Do 2sσ and 3dσ cross in BeLi⁶⁺?

An electron in ℝ³ has H = −½Δ − 4/r_A − 3/r_B in atomic units, with A and B fixed R apart. In ξ = (r_A+r_B)/R and η = (r_B−r_A)/R, the level 2sσ has axial angular momentum m = 0, one node in ξ and no node in η, and 3dσ has m = 0, no node in ξ and 2 nodes in η (the names are those of the united atom). Are their energies E(R) ever equal?

Bounds are rounded outwards (lower ones down, upper ones up). The column "apart by at least" and the percentage come from the printed bounds.

2sσ starts from charge 7's 2s as −49/8 + 49R². At large R, 2sσ becomes A's n = 2 parabolic state with n₁ = 1, n₂ = 0, at −2. There it is about −2 − 3/R + 9/(4R²).
3dσ starts from charge 7's 3d as −49/18 − (56/135)R². 1sσ, 2pσ and 3dσ never cross, so at large R they end at −8 (n = 1 on A), −9/2 (n = 1 on B) and −2 (n = 2 on A), 3dσ with parabolic numbers n₁ = 0, n₂ = 1. There it is about −2 − 3/R − 9/(4R²).
These series put 2sσ lower at small R and 3dσ lower at large R.

With E = −2p²/R², 2r_Ar_B(H−E) is the sum of X = −∂(ξ²−1)∂ + p²(ξ²−1) − 7Rξ on ξ > 1 and Y = −∂(1−η²)∂ + p²(1−η²) − Rη on |η| < 1. 2sσ pairs X's second eigenvalue α with Y's lowest β, and 3dσ the lowest with the third. As α + β grows with p and vanishes at the level, a level is above a trial energy exactly when its α + β > 0 there. On Laguerre and Legendre series, X and Y are diagonal plus a sum of squares. Dropping the squares beyond a cut gives exact floors under α and β, and zeroing the coefficients beyond it gives ceilings.
At R = 1 and p = 1.35, 2sσ has α ≤ −1.3 and β ≤ 1.0, so α + β ≤ −0.3; 3dσ has α ≥ −6.5 and β ≥ 6.9, so α + β ≥ 0.4. So 2sσ < −2(1.35/1)² < 3dσ.
At R = 1.5 and p = 2, 2sσ has α ≥ −1.2 and β ≥ 1.7, so α + β ≥ 0.5; 3dσ has α ≤ −8.5 and β ≤ 8.1, so α + β ≤ −0.4. So 3dσ < −2(2/1.5)² < 2sσ.
Hence they cross between 1 and 1.5. At 1.5, cuts at N Laguerre and L Legendre terms give:
N | L | 3dσ | 2sσ | apart by at least | time
3 | 4 | [−4.72, −3.73] | [−3.40, −3.36] | 0.33 | 20 ms
3 | 6 | [−3.791, −3.784] | [−3.367, −3.366] | 0.417 | 20 ms

Bisecting [1, 1.5], with cuts that enclose each level to 1/30 of their difference before rounding:
R | 2sσ | 3dσ | lower | N, L (each the larger of the two levels')
1.2 | [−3.602, −3.600] | [−3.555, −3.553] | 2sσ | 3, 6
1.4 | [−3.44, −3.43] | [−3.74, −3.72] | 3dσ | 3, 6
1.3 | [−3.52, −3.51] | [−3.66, −3.65] | 3dσ | 3, 6
1.25 | [−3.558, −3.555] | [−3.604, −3.603] | 3dσ | 3, 7
1.22 | [−3.5829, −3.5827] | [−3.5740, −3.5739] | 2sσ | 4, 7
1.24 | [−3.566, −3.565] | [−3.595, −3.594] | 3dσ | 4, 7
1.23 | [−3.574, −3.573] | [−3.585, −3.584] | 3dσ | 4, 7
1.225 | [−3.57833, −3.57830] | [−3.57904, −3.57902] | 3dσ | 5, 7
1.222 | [−3.5811, −3.5809] | [−3.5761, −3.5759] | 2sσ | 4, 7
A crossing lies in [1.222, 1.225], a range of 0.25%. The product RE falls as R grows, by the virial theorem, so the energy there is between 1.225×(−3.5784)/1.222 ≥ −3.588 and 1.222×(−3.5809)/1.225 ≤ −3.572, using long cuts for 2sσ's floor at 1.225 and its ceiling at 1.222.

There, uncertified, 2sσ has kinetic energy 2.49, ⟨ξ⟩ = 1.87 and ⟨η⟩ = 0.52 in its eigenfunctions of X and Y, and 3dσ has 4.82, 1.52 and −0.02, so the slopes differ by 2.33/1.22 ≈ 1.9. Both have m = 0, yet the non-crossing rule fails, because α is a further conserved quantity: about −1.30 for 2sσ and −7.37 for 3dσ.

Since RE falls, on a stretch [x, y] the difference 2sσ − 3dσ is at least (y × 2sσ's floor at y − x × 3dσ's ceiling at x)/y:
on [2.3, 3], (2.3×3.69 − 3×2.81)/3 ≥ 0.0190;
on [1.82, 2.3], (1.82×3.84 − 2.3×2.99)/2.3 ≥ 0.0486;
on [1.57, 1.82], (1.57×3.81 − 1.82×3.19)/1.82 ≥ 0.0966;
on [1.5, 1.57], (1.5×3.78 − 1.57×3.33)/1.57 ≥ 0.281.
That excludes a crossing from 1.5 to 3.